Bose–Hubbard model on the chain at filling 1

Each site of the infinite chain holds any number of bosons, n = b†b. A site has 2 neighbours.
H = −Σ_⟨ij⟩ K_ij + Σ u_i, with K_ij = b_i†b_j + h.c. and u = n(n − 1).
Bound e, the lowest energy per site at mean density ⟨n⟩ = 1.

Bounds and percentage ranges are rounded outwards (lower ends down, upper ends up). Gaps and other percentages come from the printed numbers.

Anderson's bound writes H as a sum of overlapping cluster Hamiltonians h, each at least its lowest level. A chemical potential handles the density: replacing u by v = u + 0.2n shifts e by 0.2. Each h conserves N = Σ n, so small N can be diagonalized (levels at or near the minimum are rounded down, to certified floors). For the tail of large N, h is bounded by a sum of one-site floors, since ±K_ij ≤ n_i + n_j.
A bond has h = −K₁₂ + ½(v₁ + v₂). On |1, 1⟩, |2, 0⟩ (symmetrized) it is [0.2, −2; −2, 1.2]. For N = 0…4 the lowest levels are 0, −0.9, −1.3616, −1.346, −0.847. For whole n the floor is 0.5n² − 1.4n ≥ n − 2.8 on each end, so h ≥ N − 5.6, which is at least −0.6 from N = 5 on. So e ≥ −0.2 − 1.3616 ≥ −1.562.

For the star of bonds around a site, let h be 0.65u + 0.21n at the centre, plus the mean of 0.35u + 0.61n − K over its 2 neighbours. For N = 0…5 the lowest levels are 0, −0.451, −0.629, −0.628, −0.461, −0.132. For whole n the floor is 0.65n² − 1.44n ≥ 0.6n − 1.48 on the centre and 0.175n² − 0.37n ≥ 0.6n − 1.335 on each of 2 tips, so h ≥ 0.6N − 4.15, which is at least −0.55 from N = 6 on. The stars add up to H with u replaced by u + 0.82n, so e ≥ −0.82 − 0.629 ≥ −1.449.

Trial states bound e from above. The best Gutzwiller product of one-site states that was found has probabilities P(0), P(1), … ≈ 0.262, 0.506, 0.202, 0.028, 0.002, <0.001, … with |⟨b⟩| = 0.96. From its unrounded amplitudes, on-site energy 0.5903 and hopping −1.844 give e ≤ −1.253. Products of clusters of 2 sites, holding 1/2 of the bonds, give −1.280. Matrix-product states of bond dimension 2, 4, 8 and 12 give −1.330, −1.342, −1.343 and −1.343.

In the table, a cluster's bonds first have equal weights within a class, each with its share of its ends. Then each u, n and bond gets its own weight. The chemical potential is optimized for every entry. Sectors up to the listed N are certified one by one, on symmetric states, which hold the lowest level by Perron–Frobenius. Gaps from the reweighted bounds to −1.343 are relative to T = 1.86, the size of the hopping energy in the matrix-product state.
clusters | sites | N ≤ | states in the largest sector | e ≥ (equal) | e ≥ (reweighted) | gap | seconds
bonds | 2 | 24 | 13 | −1.562 | −1.562 | 12% | 0.05
stars | 3 | 8 | 25 | −1.453 | −1.448 | 5.6% | 0.05
4 consecutive sites | 4 | 10 | 146 | −1.414 | −1.404 | 3.3% | 0.1
5 consecutive sites | 5 | 13 | 1204 | −1.395 | −1.383 | 2.2% | 0.4
6 consecutive sites | 6 | 15 | 7752 | −1.384 | −1.371 | 1.5% | 1
7 consecutive sites | 7 | 17 | 50556 | −1.377 | −1.364 | 1.1% | 13

Once averaged over the lattice's symmetries, a state has the same ⟨n⟩, ⟨u⟩ and ⟨K⟩ throughout each class, and reweighting exploits that. The optimum of the equally weighted 7 consecutive sites has these uncertified averages:
part | averages | its best share of the class's u or K
α: 2 sites of degree 1 | ⟨n⟩ = 1.00, ⟨u⟩ = 0.449 | 0.03
β: 2 sites of degree 2 | ⟨n⟩ = 1.01, ⟨u⟩ = 0.513 | 0.22
γ: 2 sites of degree 2 | ⟨n⟩ = 0.99, ⟨u⟩ = 0.503 | 0.46
δ: 1 site of degree 2 | ⟨n⟩ = 0.99, ⟨u⟩ = 0.500 | 0.29
2 bonds α–β | ⟨K⟩ = 1.91 | 0.11
2 bonds β–γ | ⟨K⟩ = 1.86 | 0.35
2 bonds γ–δ | ⟨K⟩ = 1.84 | 0.54
After reweighting, ⟨u⟩ = 0.505 to 0.507 on sites and ⟨K⟩ = 1.87 on bonds. Leaving the weights of n, of u or of the bonds unoptimized gives −1.365, −1.375 or −1.375. With all weights free, also making equivalent sites agree on every P(n) up to n = 4 adds nothing visible. Thus −1.364 ≤ e ≤ −1.343, and the Gutzwiller bound is too high by 4.8% to 6.0% of T.

With the hopping scaled by s, using reweighted 6 consecutive sites:
s | e ≥ | Gutzwiller e ≤ | its largest |⟨b⟩|
1/4 | −0.127 | −0.041 | 0.67
1/2 | −0.475 | −0.377 | 0.89
3/4 | −0.910 | −0.801 | 0.94
5/4 | −1.845 | −1.720 | 0.97
3/2 | −2.325 | −2.195 | 0.98
2 | −3.297 (limited by the tail) | −3.160 | 0.99
As e is concave in s, the true hopping energy at s = 1 is at least (−3.297 + 1.343)/1 = −1.954 and at most (−1.343 + 0.475)/0.5 = −1.736.